The curvature of the energy in N for the spin-1 XXZ model on an open chain of three sites

The bonds ⟨ij⟩ are 1–2, 2–3. H = Σ J [SᵢˣSⱼˣ + SᵢʸSⱼʸ + Δ SᵢᶻSⱼᶻ], in the sector whose total Sᶻ is N below its maximum. With E(N) the lowest eigenvalue, is G = E(N + 1) + E(N − 1) − 2E(N) positive?
  (a) N = 3; J = 2; Δ = 2
  (b) N = 3; J = 2; Δ = 0

Bounds are rounded outwards (lower ones down, upper ones up). Percentages come from the rounded numbers as printed.

(a) Take N = 2. Turn site 2 by π about z, which reverses the sign of the transverse terms (Marshall). Label each site by its number m of steps down from Sᶻ = 1, and write each coefficient as ψ times the root of the product of the binomial coefficients C(2, m). No off-diagonal element is positive, so by Perron–Frobenius some ground state is nonnegative and has every symmetry. Up to the site permutation (1 3), the amplitudes (with their weights) are ψ₁ on 200 (2), ψ₂ on 110 (8), ψ₃ on 101 (4), ψ₄ on 020 (1). The weight w counts the configurations that share an amplitude, times that product. H is symmetric for the squared norm Σ wψ², and ⟨H⟩ = Σ wψ(Hψ)/Σ wψ². On the amplitudes, H acts as
  (Hψ)₁ = −4ψ₂
  (Hψ)₂ = −ψ₁ − 2ψ₃ − ψ₄
  (Hψ)₃ = −4ψ₂
  (Hψ)₄ = −8ψ₂ − 8ψ₄
For any positive ψ, the lowest level is a weighted average of the entry-by-entry ratios Hψ/ψ, as the overlap of ψ with that nonnegative ground state shows. So the least ratio is a lower bound (Barta), while ⟨H⟩ is an upper bound. ψ = (1, 2, 1, 15) gives Hψ = (−8, −18, −8, −136), with ratios of about −8, −9, −8, −9.07. The least gives E(2) ≥ −136/15 ≥ −9.0667, and ⟨H⟩ = (−16 − 288 − 32 − 2040)/(2 + 32 + 4 + 225) = −2376/263 ≤ −9.0342.

Take N = 3. The amplitudes (with their weights) are ψ₁ on 210 (4), ψ₂ on 201 (4), ψ₃ on 120 (4), ψ₄ on 111 (8). Now
  (Hψ)₁ = −2ψ₂ − 2ψ₃
  (Hψ)₂ = −2ψ₁ − 4ψ₂ − 4ψ₄
  (Hψ)₃ = −2ψ₁ − 4ψ₃ − 4ψ₄
  (Hψ)₄ = −2ψ₂ − 2ψ₃
ψ = (17, 31, 31, 17) gives Hψ = (−124, −226, −226, −124), with ratios of about −7.29, −7.29, −7.29, −7.29. The least gives E(3) ≥ −124/17 ≥ −7.2942, and ⟨H⟩ = (−8432 − 28024 − 28024 − 16864)/(1156 + 3844 + 3844 + 2312) ≤ −7.2915.

Take N = 4. The amplitudes (with their weights) are ψ₁ on 220 (2), ψ₂ on 211 (8), ψ₃ on 202 (1), ψ₄ on 121 (4). Now
  (Hψ)₁ = −4ψ₂
  (Hψ)₂ = −ψ₁ − ψ₃ − 2ψ₄
  (Hψ)₃ = −8ψ₂ − 8ψ₃
  (Hψ)₄ = −4ψ₂
ψ = (1, 2, 15, 1) gives Hψ = (−8, −18, −136, −8), with ratios of about −8, −9, −9.07, −8. The least gives E(4) ≥ −136/15 ≥ −9.0667, and ⟨H⟩ = (−16 − 288 − 2040 − 32)/(2 + 32 + 225 + 4) = −2376/263 ≤ −9.0342.

Hence G ≥ −9.0667 − 9.0667 − 2·(−7.2915) = −3.5504 and G ≤ −9.0342 − 9.0342 − 2·(−7.2942) = −3.48, a range of 2.0% of the uncertified numerical value −3.492. So G < 0, and N = 3 minimizes E − μN at no chemical potential μ.

(b) Take N = 2. Up to the site permutation (1 3), the amplitudes (with their weights) are ψ₁ on 200 (2), ψ₂ on 110 (8), ψ₃ on 101 (4), ψ₄ on 020 (1). Now
  (Hψ)₁ = −4ψ₂
  (Hψ)₂ = −ψ₁ − 2ψ₃ − ψ₄
  (Hψ)₃ = −4ψ₂
  (Hψ)₄ = −8ψ₂
ψ = (17, 19, 17, 34) gives Hψ = (−76, −85, −76, −152), with ratios of about −4.47, −4.47, −4.47, −4.47. The least gives E(2) ≥ −85/19 ≥ −4.4737, and ⟨H⟩ = (−2584 − 12920 − 5168 − 5168)/(578 + 2888 + 1156 + 1156) ≤ −4.4721.

Take N = 3. The amplitudes (with their weights) are ψ₁ on 210 (4), ψ₂ on 201 (4), ψ₃ on 120 (4), ψ₄ on 111 (8). Now
  (Hψ)₁ = −2ψ₂ − 2ψ₃
  (Hψ)₂ = −2ψ₁ − 4ψ₄
  (Hψ)₃ = −2ψ₁ − 4ψ₄
  (Hψ)₄ = −2ψ₂ − 2ψ₃
ψ = (31, 38, 38, 31) gives Hψ = (−152, −186, −186, −152), with ratios of about −4.90, −4.89, −4.89, −4.90. The least gives E(3) ≥ −152/31 ≥ −4.9033, and ⟨H⟩ = (−18848 − 28272 − 28272 − 37696)/(3844 + 5776 + 5776 + 7688) ≤ −4.8989.

Take N = 4. The amplitudes (with their weights) are ψ₁ on 220 (2), ψ₂ on 211 (8), ψ₃ on 202 (1), ψ₄ on 121 (4). Now
  (Hψ)₁ = −4ψ₂
  (Hψ)₂ = −ψ₁ − ψ₃ − 2ψ₄
  (Hψ)₃ = −8ψ₂
  (Hψ)₄ = −4ψ₂
ψ = (17, 19, 34, 17) gives Hψ = (−76, −85, −152, −76), with ratios of about −4.47, −4.47, −4.47, −4.47. The least gives E(4) ≥ −85/19 ≥ −4.4737, and ⟨H⟩ = (−2584 − 12920 − 5168 − 5168)/(578 + 2888 + 1156 + 1156) ≤ −4.4721.

Hence G ≥ −4.4737 − 4.4737 − 2·(−4.8989) = 0.8504 and G ≤ −4.4721 − 4.4721 − 2·(−4.9033) = 0.8624, a range of 1.4% of the numerical value 0.854. So G > 0, and at any chemical potential μ strictly between −0.4252 and 0.4252, E − μN is lower at N = 3 than at 2 or 4.